Weighted clusters for the spin-1 Heisenberg model on a 1/6-depleted triangular lattice, J = (0.6, 1, 1)

Spins 1 sit on an infinite triangular lattice with 1/6 of its sites removed. Its 2D cell has ten sites (A, B1 to B6, C1 to C3), and C2(1,−1) is C2 shifted by (1,−1) cells. Each cell's 24 bonds form three symmetry classes:
class 1, J₁ = 0.6: A–B1, A–B2, A–B3, A–B4, A–B5, A–B6 (making six-arm stars)
class 2, J₂ = 1: B1–B3, B1–B5, B2–B4, B2–B5, B3–B6, B4–B6 (making hexagons)
class 3, J₃ = 1: B1–C1, B1–C2, B2–C2(1,−1), B2–C3(0,−1), B3–C2, B3–C3, B4–C1(1,0), B4–C2(1,−1), B5–C1, B5–C3(0,−1), B6–C1(1,0), B6–C3 (making a connected net)
H = Σ J Sᵢ·Sⱼ counts each bond once, with ħ = 1. Bound the ground-state energy per site, e.

Bounds are rounded outwards (lower ones down, upper ones up), and a tiny safety margin can shift even round values. Unless stated otherwise, gaps and percentages come from the printed numbers.

Let c₁, c₂, c₃ be the means of ⟨S·S⟩ over each class. Then e = 0.36 c₁ + 0.6 c₂ + 1.2 c₃. Adding angular momenta shows 6c₁ ≥ −7 on a six-arm star (A, B1, B2, B3, B4, B5, B6) and c₂ + 2c₃ ≥ −3 on a triangle (B1, B5, C1). Multiplying by 0.06 and 0.6 and summing gives e ≥ −2.2200.

Any state bounds e from above. These repeat a unit along the given cell vectors, perhaps with commuting or disjoint gates on top, so that interval arithmetic can evaluate them on the infinite lattice.
optimized unit | repeated by | e ≤
ten unentangled spins | (1,0) (0,1) | −1.1069
ten spins with 24 commuting gates exp(−iθSᶻSᶻ), one a bond, in local axes | (1,0) (0,1) | −1.3458
one 10-site cluster | (1,0) (0,1) | −1.3341
two 10-site clusters joined by six 3-site gates | (1,0) (1,−2) | −1.4336

For Anderson's cluster bound, spread one cell's total couplings, 3.6 for c₁, 6 for c₂ and 12 for c₃, over the matching terms in a cluster, to make an operator W. Averaged over its symmetry copies, ⟨W⟩ = 10e in the ground state, so e ≥ λ/10 for its lowest eigenvalue λ. The weights can be tuned, and other terms added with weights that cancel over equivalent places, since neither changes that average. These are five of 30 clusters tried with tuned weights, each the best trade-off of bound and simplicity in its size range, except IV, picked as a weaker contrast:
I, a class-3 bond with three of its six neighbours: B1, C1, B5, A, C2
II, B1 with its five neighbours: B1, A, B3, B5, C1, C2
III, C1 with its four neighbours and three further sites: C1, B1, B5, B6(−1,0), B4(−1,0), A, B3, C2
IV, a class-2 bond with four of its six neighbours and two further sites: B1, B3, A, C2, C1, C3, B5(0,1), B6(−1,0)
V, a triangle with its seven neighbours: B1, B5, C1, A, B2, B3, C2, C3(0,−1), B4(−1,0), B6(−1,0)

The table has certified lower bounds on e, with the number of free weights in brackets. The gap is from a row's best bound to the best trial state's energy, relative to that energy's magnitude, 1.4336.
cluster | sites | bonds by class | equal weights | tuned weights | added pair terms | added four-site terms | gap | seconds
I | 5 | 2+1+3 | −1.9006 | −1.8055 (3) | −1.7218 (8) | −1.7171 (10) | 20% | 0.2
II | 6 | 3+2+4 | −1.7299 | −1.6536 (2) | −1.6355 (4) | −1.6342 (5) | 14% | 0.2
III | 8 | 3+3+6 | −1.7527 | −1.5939 (9) | −1.5722 (28) | −1.5671 (71) | 9.3% | 5
IV | 8 | 2+1+6 | −2.2230 | −1.7812 (2) | −1.6901 (6) | −1.6842 (7) | 17% | 2
V | 10 | 4+4+8 | −1.7129 | −1.5727 (6) | −1.5541 (16) | not run | 8.4% | 31
On V, tuned weights close 50% of the gap from −1.7129 and added pair terms 6.7%. The 6 sites of II beat the 8 of IV by 0.05.

Number the sites of V from 1 to 10. Each row's terms share its weight evenly.
for | terms | equal weight | mean in a ground state of that W | tuned weight
c₁ | 1–4, 2–4 | 1.8 | −0.548 | 2.53
c₁ | 4–5, 4–6 | 1.8 | −1.232 | 1.07
c₂ | 1–2 | 1.5 | −0.849 | 2.8
c₂ | 1–6, 2–5 | 3 | 0.100 | 2.37
c₂ | 9–10 | 1.5 | −1.000 | 0.83
c₃ | 1–3, 2–3 | 3 | −0.549 | 5.98
c₃ | 1–7, 2–8 | 3 | −1.057 | 1.79
c₃ | 3–9, 3–10 | 3 | −0.885 | 3.15
c₃ | 5–8, 6–7 | 3 | −1.326 | 1.08
Equal weights let c₃ be −1.326 on 5–8 but −0.549 on the equivalent 1–3. Tuning gives these two terms the weights 0.54 and 3.0, and both means become −0.888 in a mixture of the tuned W's lowest states. For total Sᶻ = 0, 1, 2, 3, 4, W's lowest levels are −15.7290, −15.7290, −15.2262, −14.5675, −13.5847, and no other sector goes below the least of them. With these rounded weights, interval Cholesky factorization proves W ≥ −15.7291, so e ≥ −1.5730. The table's −1.5727 comes from a separate certificate, with the weights tuned to seven decimals.

That optimum still tells apart operators that the lattice makes equivalent. Added terms equalize the sets (a), (b) and (c) in turn, each the best of up to four tried, using six of the ten further free weights.
set | added terms | mean just before its turn | weight
(a) | (S·S)² on 1–2 | 1.228 | 0.08
(a) | (S·S)² on 1–6, 2–5 | 1.232 | 0.3
(a) | (S·S)² on 9–10 | 1.000 | −0.38
(b) | (S·S)² on 1–3, 2–3 | 1.724 | −0.05
(b) | (S·S)² on 1–7, 2–8 | 1.816 | 0.3
(b) | (S·S)² on 3–9, 3–10 | 1.734 | 0.06
(b) | (S·S)² on 5–8, 6–7 | 1.442 | −0.31
(c) | S·S on 3–4 | 0.872 | −0.53
(c) | S·S on 4–7, 4–8 | 0.921 | 0.53
The nine earlier weights are now 2.48, 1.12, 2.71, 2.41, 0.88, 5.73, 2.14, 3.42, 0.71. With this rounding, W ≥ −15.5638, so e ≥ −1.5564, a gain of 0.0166. With unrounded weights, the three steps bring 49%, 42% and 9% of the gain. The table's −1.5541 comes from a separate certificate, with all 16 free weights tuned to seven decimals.

The best lower bound is the table's entry for V with added pair terms, whose certificate isn't printed. So −1.5541 ≤ e ≤ −1.4336, which is 0.3267 to 0.4472 below the unentangled state's −1.1069. Diagonalizing 10 sites with periods (1,0) (0,1) gives an uncertified −1.5386.
uncertified mean | optimum of cluster V | best trial state | difference × coefficient in e
c₁ | −0.7804 | −0.7399 | 0.0146
c₂ | −0.3551 | −0.2757 | 0.0476
c₃ | −0.8834 | −0.8349 | 0.0582
The last column adds up to 0.1204, which differs from cluster V's gap of 0.1205 owing to rounding.

Retuning cluster III, without added terms, at other values of J₃ gives these bounds, beside its uncertified means:
J₃ | e ≥ | c₁ | c₂ | c₃
0.25 | −1.0064 | −0.37 | −1.30 | −0.32
0.5 | −1.1485 | −0.56 | −0.95 | −0.63
0.75 | −1.3493 | −0.62 | −0.76 | −0.75
1.25 | −1.8624 | −0.89 | −0.26 | −0.93
1.5 | −2.1487 | −0.98 | −0.05 | −0.98
2 | −2.8416 | −1.26 | 0.94 | −1.23
Used as a trial state at another J₃, the original ground state has energy e + (1.2 c₃)(J₃ − 1), which can't be below that row's bound. Since e ≤ −1.4336, J₃ = 2 gives c₃ ≥ (−2.8416 + 1.4336)/1.2 ≥ −1.174 and J₃ = 0.5 gives c₃ ≤ (−1.1485 + 1.4336)/(−0.6) ≤ −0.475.